Raising a lower bound with T1 and T2 operators, a few at a time: 6 electrons in 5 orbitals of triplet cyanonitrene, with one electron removed

Triplet cyanonitrene (CN₂, SMILES N#C[N], with its heavy atoms numbered from the left). It lies along z. Bond lengths in Å: N1–C, C–N3 1.21. We keep 6 electrons in 5 localized ROHF/6-31G* orbitals of the triplet, and freeze the other 14. Filled in the mean field: 1 = sp(N3), 2 = πx(N1–C–N3). Half filled: 3 = px(N1) − px(N3), 4 = py(N1) − py(N3). Empty: 5 = πx*(N1–C–N3).

Let a_p and b_p remove an up and a down electron from orbital p, and E_pq = a_p†a_q + b_p†b_q. Then H = Σ h_pq E_pq + ½ Σ (pq|rs) (E_pq E_rs − δ_qr E_ps) is defined by these rounded integrals, with h_pq = h_qp and (pq|rs) = (qp|rs) = (rs|pq). Any others are set to zero. That can drop small repulsion integrals, apart from their mean field, which we add to h. With that and the rounding, this H is only a model of the active space. Energies are in millihartree.
h11 = −2966, h22 = −2462, h33 = −2345, h44 = −2427, h55 = −2032, h23 = 298, h25 = −71, h35 = 289
(11|11) = 771, (11|22) = 359, (11|33) = 411, (11|44) = 411, (11|55) = 391, (22|22) = 452, (22|33) = 415, (22|44) = 391, (22|55) = 468, (33|33) = 451, (33|44) = 416, (33|55) = 434, (44|44) = 451, (44|55) = 409, (55|55) = 503
(12|12) = 20, (13|13) = 44, (14|14) = 44, (15|15) = 35, (23|23) = 142, (24|24) = 11, (25|25) = 101, (34|34) = 17, (35|35) = 122, (45|45) = 9
(11|23) = −164, (11|25) = 60, (11|35) = −164, (22|25) = −39, (33|25) = 46, (44|25) = 33, (55|25) = −39
(12|13) = −29, (12|15) = 24, (13|15) = −38, (23|35) = 123, (24|45) = 8

Here we take one electron away, and keep the same orbitals and geometry.

E₀ is the lowest energy of this finite-basis H for 5 electrons with total spin 1/2. ⟨H⟩ is linear in the moments γ_pq = ⟨E_pq⟩ and Γ(pq|rs) = ⟨E_pq E_rs⟩ − δ_qr γ_ps, the spin-free one- and two-electron reduced density matrices (RDMs). As H is real, we can take the state to be real, with γ_pq = γ_qp and Γ(pq|rs) = Γ(rs|pq) = Γ(qp|sr). Minimizing ⟨H⟩ over all values of the moments that meet a chosen set of necessary conditions is a semidefinite program, and gives a lower bound (the variational 2-RDM method, or bootstrap).

Our operators are the excitations E_pq, the triplet excitations M_pq = √6 b_p†a_q, the singlet pairs S_pq = b_q a_p + b_p a_q, the triplet pairs T_pq = √6 a_q a_p, the hole pairs S† and T†, and c_p = √2 a_p and c†. The square roots only clear fractions. Averaging a state over all directions of its spin leaves γ and Γ unchanged, so we always do so, for trial states too. Then γ and Γ determine the averages of our operators' products, through ⟨a_p†a_q⟩ = γ_pq/2, ⟨a_p†b_r†b_s a_q⟩ = [2Γ(pq|rs) + Γ(ps|rq)]/6 and ⟨a_p†a_r†a_s a_q⟩ = [Γ(pq|rs) − Γ(ps|rq)]/6, and the same with a and b exchanged.

The N-representability conditions that we impose are:
- Sum rules, two for the number of electrons and one for the total spin: Σ γ_pp = 5, Σ_r Γ(pq|rr) = 4γ_pq and Σ Γ(pq|qp) = −4.
- The square O†O has ⟨O†O⟩ ≥ 0 for every real combination O of the operators in a chosen basis, so that their moment matrix ⟨A†B⟩ is positive semidefinite. It has a block for each type of operator, and the constant 1 counts as type E. Complete blocks give the P (S, T), Q (S†, T†) and G (E, M) conditions.

For a cubic operator O, the three-body terms cancel in the anticommutator {O†, O} = O†O + OO†, which we take as its square. So ⟨{O†, O}⟩ ≥ 0 is one more condition on the same moments (Erdahl). Cubic operators in the basis get blocks of their own, with entries ⟨{A†, B}⟩. The blocks Ec and Ma hold the products E_pq c_r (spin 1/2) and M_pq a_r (spin 3/2), and if complete they give the T2 condition. Sc and Ta hold S_pq c_r (spin 1/2) and T_pq a_r (spin 3/2), and give T1. Not all are independent, as S_pq c_r + S_qr c_p + S_rp c_q = 0. As in the T2′ condition, block Ec can also take linear operators L′ and L″, through ⟨(O + L′)†(O + L′) + (O + L″)(O + L″)†⟩ ≥ 0. We still write this as ⟨{O†, O}⟩, counting L′ and L″ among O's terms and marking them, as in c1′ and c1″.

This H is small enough to diagonalize, so we do that first. To make a trial state, we take the main kets of the exact lowest state, and optimize and round their amplitudes. This trial state, which we don't normalize, gives an upper bound. In its kets, pq creates the singlet pair a_p†b_q† + a_q†b_p†, pp creates a_p†b_p†, and a lone p creates a_p†.
ψ = 200|11 22 3⟩ − 25|11 23 5⟩ − 24|11 55 3⟩ + 12|11 35 2⟩ − 10|22 44 3⟩ − 5|22 33 5⟩ − 4|11 44 3⟩ − 4|22 55 3⟩ − 2|33 44 2⟩ + |23 44 5⟩
Its energy is U ≈ −9168.023, and its correlation energy, counted from its first ket, is 52. The orbitals hold 1.99, 1.92, 1.00, 0.01 and 0.08 electrons. By the gap we mean U minus the lower bound, and by a gain or loss a rise or fall of the lower bound. We also use E₀ to judge our progress and decide when to stop.

We start with every linear and quadratic operator in the basis. The bound is then −9182.22.

At each step we look for single operators or small groups that would rule out the current minimizer, and shortlist them, mainly by cheap estimates that use ψ. We try each candidate by solving again, and keep the one that raises the bound most per operator. Those that we show or work through are picked afterwards: the winner, and a sample that favours large gains and violations. Choices are made before rounding, and ties or very near ties are broken arbitrarily. Gains, losses and computed bounds follow from the rounded gaps, so a very small gain or loss shows as zero. Moments, matrix entries, weights and other diagnostics are each rounded from unrounded values, so they can disagree in the last digits, or show as zero when small. Numbers are computed in floating point unless they are called proved. Proved bounds are rounded outwards, and the windows between them come from the printed numbers, as do percentages. By the minimizer we mean the optimal moments, taken near their analytic centre if they aren't unique.

In tables, O combines the new operators, and perhaps some already in the basis, so that its square has a negative average at the minimizer.

Step 1. The gap is 14.20. We try 22 candidates, and show 9.
add | O | ⟨{O†, O}⟩ | in ψ | gain
E22c2, E35c3, c2′ | E22c2 − c2′ − 0.2 E35c3 | −0.017 | 0.056 | 0.38
M22a3 | M22a3 | −0.13 | 0.020 | 1.74
M22a5, M32a3 | M22a5 − 0.3 M32a3 | −0.069 | 0.10 | 1.35
M53a5 | M53a5 | −0.0062 | 0.089 | 0.01
S13c4, S14c3 | S13c4 + S14c3 | −0.032 | 0.0015 | 0.13
S22c5, S33c5 | S22c5 + 0.3 S33c5 | −0.10 | 0.009 | 1.40
S33c2, S55c2 | S33c2 − 0.4 S55c2 | −0.13 | 0.006 | 0.11
S44c1 | S44c1 | −0.11 | 0.011 | 0.59
T23a5 | T23a5 | −0.10 | 0.004 | 2.72
We keep T23a5, which takes three electrons from πx(N1–C–N3), px(N1) − px(N3) and πx*(N1–C–N3).

The dual solution is a certificate: it writes ⟨H⟩ as the bound plus nonnegative terms, such as weighted squares. A term's slack is its value in ψ, so the slacks add up to the gap and show where the bound, or ψ, falls short. In a tight certificate, an operator's square can therefore have a large weight only if the operator nearly annihilates ψ. A certificate's split into squares isn't unique, so squares that we quote in different places can come from different splits.

Step 2. The gap is 11.48. We try 35 candidates, and show 5.
Terms with most slack, taking at most one from each block: the square of S25 − 0.68 S33 − 0.44 S55 − 0.23 S22 + … with weight 37 has 3.3; the square of E35 + 0.98 E23 − 0.59 E11 + 1.15 + … with weight 156 has 2.3; the square of M25 − 0.24 M55 − 0.2 M33 − 0.1 M52 + … with weight 90 has 1.4.
Gains from some candidates: M22a4 → 0.18; S22c5, S33c2 and S33c5 → 0.91; S34c2 → 0.34; T12a3, T12a5 and T13a5 → 0.19; T12a3 and T13a5 → 0.04.
A larger group can help where its members can't. So when progress is slow, we may also add many of a block's operators at once, and repeatedly drop those that the certificate needs least. Of the groups along the way that are small enough for one step (never over 14) and keep over 15% of the gain that the pruning starts with, we take the one that gains most per operator. Blocks that are hardly violated or lack fewer than four operators are left out. A dash means that the operators added gain too little to be worth pruning, or that pruning left no such group. In block Ec the pruning starts from only 64 of the missing operators.
block | lowest eigenvalue if complete | missing operators | gain from all | group left by pruning | its gain | per operator
Ec | −0.083 | 135 | 8.50 | E11c2, E11c3, E22c3, E23c3, E32c2, E32c3, E35c3, E42c4, E52c2, E55c3, c5′ | 1.40 | 0.13
Ma | −0.13 | 50 | 2.43 | M22a3, M22a4, M23a5, M32a5, M52a3, M53a5 | 1.56 | 0.26
Sc | −0.14 | 50 | 3.53 | S22c5, S33c2, S33c5, S34c2, S44c5 | 1.92 | 0.38
Ta | −0.026 | 9 | 0.19 | – | – | –
We keep S22c5, S33c2, S33c5, S34c2 and S44c5.

Step 3. The gap is 9.56. We try 34 candidates, and show 10.
Slack in each block or other part of the certificate, leaving out any that rounds to zero: E 1.8, M 3.3, S 1.7, S† 1.7, T 0.2, T† 0.1, Sc 0.7, Ta 0.1.
(a) The minimizer has Γ(22|33) = 0.66 (1.92 in ψ). For A = S33c2, B = S22c5, C = S55c2 and D = S33c5,
⟨{A†, A}⟩ = 8 − 4γ22 − 8γ33 + 4Γ(22|33) + 4Γ(33|33) = 0.077
⟨{A†, B}⟩ = −4Γ(23|53) = 0.034, ⟨{B†, B}⟩ = 8 − 8γ22 − 4γ55 + 4Γ(22|22) + 4Γ(22|55) = 0.415
⟨{A†, C}⟩ = 4Γ(35|35) = 0.177, ⟨{B†, C}⟩ = 4γ25 − 4Γ(22|25) − 4Γ(25|55) = −0.026, ⟨{C†, C}⟩ = 8 − 4γ22 − 8γ55 + 4Γ(22|55) + 4Γ(55|55) = 0.37
⟨{A†, D}⟩ = −4γ25 + 4Γ(25|33) = 0.00, ⟨{B†, D}⟩ = 4Γ(23|23) = −1.38, ⟨{C†, D}⟩ = −4Γ(23|53) = 0.03, ⟨{D†, D}⟩ = 8 − 8γ33 − 4γ55 + 4Γ(33|33) + 4Γ(33|55) = 4.81
So O = A − 0.8B − 0.5C − 0.2D has ⟨{O†, O}⟩ = −0.060, against 0.012 in ψ.
Adding S55c2 gains 0.36.
(b) The minimizer has Γ(23|32) = −0.28 (−0.90 in ψ; coefficient 142 in ⟨H⟩). For A = M22a3,
⟨{A†, A}⟩ = 3γ22 − 3Γ(22|22) − Γ(22|33) − 2Γ(23|32) = −0.09
So O = A has ⟨{O†, O}⟩ = −0.090, against 0.020 in ψ.
Adding M22a3 gains 0.49.
(c) The minimizer has γ44 = 0.70 (0.01 in ψ) and Γ(22|33) = 0.66 (1.92 in ψ). For A = S34c2 and B = S22c4,
⟨{A†, A}⟩ = 4 − 2γ22 − 2γ33 − 2γ44 + Γ(22|33) + Γ(22|44) + 2Γ(33|44) + 2Γ(34|43) = 0
⟨{A†, B}⟩ = 2γ23 − 2Γ(22|23) − 2Γ(23|44) − 2Γ(24|43) = −0.137, ⟨{B†, B}⟩ = 8 − 8γ22 − 4γ44 + 4Γ(22|22) + 4Γ(22|44) = 2.72
So O = A + 0.05B has ⟨{O†, O}⟩ = −0.0069, against 0.082 in ψ.
Adding S22c4 gains 0.01.
Gains from other candidates: E22c2, E35c3 and c2′ → 0.25; S11c3 → 0.14; S12c5 → 0.01; S25c3 → 0.05; S33c4 → 0.01; S35c2 → 0.05; T12a5 → 0.00.
We keep M22a3, which takes two electrons from πx(N1–C–N3) and px(N1) − px(N3) and puts one into πx(N1–C–N3).

Step 4. The gap is 9.07. We try 61 candidates, and show 4.
Gains from some candidates: M22a4 → 0.06; M52a3 and M53a5 → 0.18; S55c2 → 0.24; T12a3, T12a5 and T13a5 → 0.03.
We again add many operators at once and prune them. In block Ec the pruning starts from only 64 of the missing operators.
block | lowest eigenvalue if complete | missing operators | gain from all | group left by pruning | its gain | per operator
Ec | −0.041 | 135 | 6.50 | – | – | –
Ma | −0.069 | 49 | 0.94 | M23a5, M32a5, M52a3, M53a5 | 0.40 | 0.10
Sc | −0.074 | 45 | 1.29 | S11c3, S55c2 | 0.40 | 0.20
Ta | −0.014 | 9 | 0.03 | – | – | –
We keep S55c2, which takes three electrons from πx(N1–C–N3) and πx*(N1–C–N3).

Step 5. The gap is 8.83. We try 61 candidates, and show 6.
The minimizer has Γ(11|22) = 3.64 (3.83 in ψ) and Γ(11|55) = 0.06 (0.15 in ψ). For A = T12a5 and B = T12a3,
⟨{A†, A}⟩ = 6 − 3γ11 − 3γ22 − 3γ55 + Γ(11|22) + Γ(11|55) − Γ(12|21) − Γ(15|51) + Γ(22|55) − Γ(25|52) = −0.001
⟨{A†, B}⟩ = −3γ35 + Γ(11|35) − Γ(13|51) + Γ(22|35) − Γ(23|52) = 0.066, ⟨{B†, B}⟩ = 6 − 3γ11 − 3γ22 − 3γ33 + Γ(11|22) + Γ(11|33) − Γ(12|21) − Γ(13|31) + Γ(22|33) − Γ(23|32) = 0.71
So O = A − 0.1B has ⟨{O†, O}⟩ = −0.0071, against 0.12 in ψ.
Adding T12a3 and T12a5 gains 0.01.
Other candidates:
add | O | ⟨{O†, O}⟩ | in ψ | gain
M22a5, M52a3, M53a5 | M53a5 − 0.3 M22a5 + 0.2 M52a3 | −0.035 | 0.063 | 0.21
S11c3 | S22c5 − 0.4 S33c2 + 0.3 S33c5 + 0.1 S11c3 + 0.1 S55c2 + 0.05 S44c5 | −0.0086 | 0.046 | 0.16
S11c5 | S22c5 − 0.5 S33c2 − 0.3 S11c5 + 0.26 S33c5 + 0.2 S55c2 | −0.0056 | 0.025 | 0.09
S44c2 | S33c2 − 0.8 S22c5 + 0.6 S44c2 − 0.4 S55c2 − 0.2 S33c5 | −0.046 | 0.11 | 0.06
T12a5 | T12a5 | −0.0015 | 0.10 | 0.00
We keep S11c3, which takes three electrons from sp(N3) and px(N1) − px(N3).

Step 6. The gap is 8.67. We try 56 candidates, and show 8.
The minimizer has γ44 = 0.74 (0.01 in ψ) and Γ(22|33) = 0.55 (1.92 in ψ). For A = S34c2, B = S24c3, C = S33c4 and D = S22c4,
⟨{A†, A}⟩ = 4 − 2γ22 − 2γ33 − 2γ44 + Γ(22|33) + Γ(22|44) + 2Γ(33|44) + 2Γ(34|43) = 0
⟨{A†, B}⟩ = −2 + γ22 + γ33 + γ44 − Γ(22|44) + Γ(23|32) − Γ(24|42) − Γ(33|44) − Γ(34|43) = −0.006, ⟨{B†, B}⟩ = 4 − 2γ22 − 2γ33 − 2γ44 + Γ(22|33) + 2Γ(22|44) + 2Γ(24|42) + Γ(33|44) = 0.09
⟨{A†, C}⟩ = 2γ23 − 2Γ(23|33) + 2Γ(24|43) = −0.205, ⟨{B†, C}⟩ = 2γ23 − 2Γ(23|33) − 2Γ(23|44) − 2Γ(24|43) = 0.25, ⟨{C†, C}⟩ = 8 − 8γ33 − 4γ44 + 4Γ(33|33) + 4Γ(33|44) = 2.85
⟨{A†, D}⟩ = 2γ23 − 2Γ(22|23) − 2Γ(23|44) − 2Γ(24|43) = 0.20, ⟨{B†, D}⟩ = 2γ23 − 2Γ(22|23) + 2Γ(24|43) = −0.25, ⟨{C†, D}⟩ = 4Γ(23|23) = −1.50, ⟨{D†, D}⟩ = 8 − 8γ22 − 4γ44 + 4Γ(22|22) + 4Γ(22|44) = 2.97
So O = A − 0.2B + 0.1C − 0.05D has ⟨{O†, O}⟩ = −0.019, against 0.076 in ψ.
Adding S22c4, S24c3 and S33c4 gains 0.00. The new minimizer satisfies this square mainly by moving Γ(24|43) from −0.12 to −0.02.
Other candidates:
add | O | ⟨{O†, O}⟩ | in ψ | gain
M22a5, M52a3, M53a5 | M53a5 − 0.3 M22a5 + 0.2 M52a3 | −0.036 | 0.063 | 0.18
M32a5 | M22a3 − 0.1 M32a5 | −0.0015 | 0.020 | 0.01
M42a4 | M22a3 − 0.1 M42a4 | −0.024 | 0.020 | 0.00
S11c5 | S22c5 − 0.5 S33c2 − 0.3 S11c5 + 0.27 S33c5 + 0.2 S55c2 + 0.1 S11c3 | −0.011 | 0.057 | 0.13
S25c3 | S25c3 − 0.8 S33c2 + 0.6 S22c5 + 0.3 S55c2 + 0.17 S33c5 + 0.06 S11c3 | −0.0032 | 0.027 | 0.00
S33c4 | S34c2 + 0.1 S33c4 | −0.013 | 0.082 | 0.00
S44c2 | S33c2 − 0.7 S22c5 + 0.6 S44c2 − 0.4 S55c2 − 0.2 S33c5 | −0.038 | 0.11 | 0.05
We keep S11c5, which takes three electrons from sp(N3) and πx*(N1–C–N3).

Step 7. The gap is 8.54. We try 55 candidates, and show 4.
Gains from some candidates: M52a3 and M53a5 → 0.14; S11c2, S44c2 and S44c3 → 0.19; S22c3 and S23c5 → 0.05; S44c2 → 0.07.
We again add many operators at once and prune them. In block Ec the pruning starts from only 64 of the missing operators.
block | lowest eigenvalue if complete | missing operators | gain from all | group left by pruning | its gain | per operator
Ec | −0.040 | 135 | 6.16 | E11c4, E11c5, E14c1, E22c2, E22c5, E23c3, E25c2, E32c3, E42c4, E52c2, E52c5, E55c2, c5′, c5″ | 0.64 | 0.046
Ma | −0.035 | 49 | 0.69 | M23a5, M32a5, M52a3, M53a5 | 0.36 | 0.090
Sc | −0.058 | 42 | 0.76 | S22c1, S25c1, S44c2, S44c3 | 0.30 | 0.075
Ta | −0.0034 | 9 | 0.00 | – | – | –
We keep M23a5, M32a5, M52a3 and M53a5.

Step 8. The gap is 8.18. We try 49 candidates, and show 6.
Terms with most slack: the square of E23 + 0.99 E35 − 0.66 E11 + 1.28 + … with weight 152 has 2.5; the square of M25 − 0.21 M33 − 0.14 M55 − 0.1 M52 + … with weight 80 has 1.2; the square of S25 − 0.85 S55 − 0.32 S33 − 0.2 S22 + … with weight 62 has 1.1.
Gains from some candidates: M11a2 → 0.02; M22a5 and M32a3 → 0.04; M22a5, M32a3 and M42a4 → 0.13; S11c2, S22c3, S23c5, S35c2 and S44c2 → 0.82; S22c4 → 0.01; S44c2 → 0.11.
We again add many operators at once and prune them. In block Ec the pruning starts from only 64 of the missing operators.
block | lowest eigenvalue if complete | missing operators | gain from all | group left by pruning | its gain | per operator
Ec | −0.049 | 135 | 5.80 | E11c2, E11c4, E11c5, E14c1, E22c2, E22c5, E25c2, E32c3, E33c5, E35c3, E42c4, E44c5, E52c2, c5″ | 0.65 | 0.046
Ma | −0.029 | 45 | 0.33 | – | – | –
Sc | −0.067 | 42 | 1.40 | S22c3, S25c3 | 0.36 | 0.18
We keep S22c3 and S25c3.

Step 9. The gap is 7.82. We try 41 candidates, and show 6.
Gains from some candidates: M11a3 → 0.02; M42a4 → 0.01; S11c2 → 0.19; S22c4 and S24c3 → 0.02; S23c5 → 0.12; S33c4 → 0.02.
We again add many operators at once and prune them. In block Ec the pruning starts from only 64 of the missing operators.
block | lowest eigenvalue if complete | missing operators | gain from all | group left by pruning | its gain | per operator
Ec | −0.037 | 135 | 5.44 | E11c4, E14c1, E22c5, E25c2, E31c1, E32c3, E33c2, E35c3, E42c4, E52c2, E55c2, c5′, c5″ | 1.13 | 0.087
Ma | −0.027 | 45 | 0.21 | – | – | –
Sc | −0.064 | 40 | 1.04 | S11c2, S23c1, S25c1, S35c1, S44c2, S55c1 | 0.79 | 0.13
We keep S11c2, which takes three electrons from sp(N3) and πx(N1–C–N3).

Step 10. The gap is 7.63. We try 35 candidates, and show 9.
The minimizer has Γ(23|32) = −0.30 (−0.90 in ψ; coefficient 142 in ⟨H⟩). For A = M22a3, B = M32a5, C = M52a5 and D = M23a5,
⟨{A†, A}⟩ = 3γ22 − 3Γ(22|22) − Γ(22|33) − 2Γ(23|32) = 0.00731
⟨{A†, B}⟩ = −3Γ(23|53) = 0.02648, ⟨{B†, B}⟩ = 3γ33 − 2Γ(22|33) + Γ(22|55) − Γ(23|32) − Γ(25|52) − 2Γ(33|55) − Γ(35|53) = 0.2999
⟨{A†, C}⟩ = −Γ(23|55) − 2Γ(25|53) = −0.0030, ⟨{B†, C}⟩ = 3γ35 − 2Γ(22|35) − Γ(23|52) − 3Γ(35|55) = 0.0188, ⟨{C†, C}⟩ = 3γ55 − Γ(22|55) − 2Γ(25|52) − 3Γ(55|55) = 0.069
⟨{A†, D}⟩ = 3Γ(22|25) + Γ(23|35) − Γ(25|33) = 0.0261, ⟨{B†, D}⟩ = −3Γ(23|23) = 1.0460, ⟨{C†, D}⟩ = −3Γ(23|25) = 0.024, ⟨{D†, D}⟩ = 3γ22 − 2Γ(22|33) − 2Γ(22|55) − Γ(23|32) − Γ(25|52) + Γ(33|55) − Γ(35|53) = 4.608
So O = A − 0.35B + 0.1C + 0.07D has ⟨{O†, O}⟩ = −0.00040, against 0.010 in ψ.
Adding M52a5 gains 0.01.
Other candidates:
add | O | ⟨{O†, O}⟩ | in ψ | gain
M11a3 | M11a3 | −0.0056 | 0 | 0.03
M11a5 | M11a5 + M53a5 + 0.3 M32a5 + 0.14 M52a3 − 0.1 M23a5 | −0.0092 | 0.0043 | 0.03
M22a5, M32a3, M42a4 | M22a5 − 0.9 M22a3 − 0.2 M32a3 + 0.1 M32a5 − 0.1 M42a4 | −0.018 | 0.091 | 0.04
S22c4 | S34c2 + 0.04 S22c4 | −0.0038 | 0.082 | 0.01
S23c5 | S23c5 + 0.5 S33c2 + 0.2 S22c3 − 0.2 S55c2 − 0.1 S22c5 + 0.04 S11c2 | −0.0015 | 0.089 | 0.03
S24c3 | S34c2 − 0.3 S24c3 | −0.0061 | 0.075 | 0.01
S35c2 | S35c2 − 0.4 S33c2 + 0.16 S55c2 − 0.11 S22c3 + 0.08 S22c5 − 0.06 S11c2 | −0.0013 | 0.070 | 0.03
S44c2 | S33c2 + 0.5 S44c2 − 0.4 S55c2 | −0.040 | 0.077 | 0.21
We keep S44c2, which takes three electrons from πx(N1–C–N3) and py(N1) − py(N3).

At step 5 we also tried adding many operators at once and pruning them, but got no better small group. With 18 operators added, the bound is −9175.44 and the gap is 7.42. We stop here, after trying two more steps and undoing them, because they gain little per operator. The first one's best candidate, S23c1, S25c1, S35c1 and S55c1, would gain 0.39, which is only 0.10 per operator. Adding many operators at once and pruning them gives no better small group.

Gains from completing one block: Ec → 5.09; Ma → 0.25; Sc → 0.64; Ta → 0.00.
Completing every cubic block would leave a gap of 2.107.

Call an orbital full if it holds over 1.5 electrons in ψ, empty if under 0.5, and otherwise half-full. This is what the bound loses when a whole class of operators is taken out of the basis, leaving aside the constant and any linear operators:
block | takes electrons from | puts them into | operators | loss
Ma | full, half-full | full | 1 | 0.57
Ma | empty, half-full | full | 1 | 0.61
Ma | empty, full | half-full | 1 | 0.51
Ma | full, half-full | empty | 1 | 0.62
Ma | empty, half-full | empty | 1 | 0.90
Sc | full, full, full | – | 1 | 0.24
Sc | full, full, half-full | – | 2 | 0.58
Sc | empty, full, full | – | 2 | 2.04
Sc | empty, full, half-full | – | 2 | 1.04
Sc | full, half-full, half-full | – | 1 | 1.31
Sc | empty, half-full, half-full | – | 1 | 1.97
Sc | empty, empty, full | – | 2 | 0.45
Sc | empty, empty, empty | – | 1 | 0.38
Ta | empty, full, half-full | – | 1 | 0.00

The sum-of-squares certificate for the conditions that we chose, rounded to rational numbers and verified in exact arithmetic, proves E₀ ≥ −9175.45. These are some of its main squares:
weight | operator | slack
132 | E23 + 0.99 E35 − 0.7 E11 + 1.39 + … | 1.9
67 | M25 − 0.19 M33 − 0.17 M55 + 0.12 M22 + … | 0.9
64 | S35 + 0.28 S23 + 0.04 S44 − 0.04 S11 + … | 0.4
40 | S25c3 − 0.1 S11c5 − 0.08 S22c3 + 0.04 S44c2 + … | 0.7
38 | M53a5 + 0.32 M32a5 + 0.15 M52a3 − 0.1 M23a5 + … | 0.2
19 | S22c5 − 0.55 S33c2 + 0.27 S33c5 + 0.19 S55c2 + … | 0.6
To see why S25c3 and S22c3 go together, note that S25c3|11 23 5⟩ = −0.5 S22c3|11 22 3⟩ and S25c3|11 35 2⟩ = −0.5 S22c3|11 22 3⟩. In ψ, |11 23 5⟩, |11 35 2⟩ and |11 22 3⟩ have amplitudes −25, 12 and 200, so they cancel in S25c3 − 0.033 S22c3. Its square averages to 0.0057 in ψ, against 0.011 for S25c3 alone.
Note that M53a5|11 23 5⟩ = M52a3|11 22 3⟩. These kets have amplitudes −25 and 200 in ψ, so they cancel in M53a5 + 0.12 M52a3. Its square averages to 0.036 in ψ, against 0.089 for M53a5 alone.
Since S22c5 takes an electron from the nearly empty πx*(N1–C–N3), and its adjoint puts an electron into the nearly full πx(N1–C–N3), both nearly annihilate ψ, and its square averages to only 0.0083 there.

With the trial state, we have proved −9175.45 ≤ E₀ ≤ −9168.02, a window of 7.43, or 14% of ψ's correlation energy. Our earlier diagonalization gave E₀ ≈ −9168.23, so the lower bound is off by 7.22 and the upper by 0.21.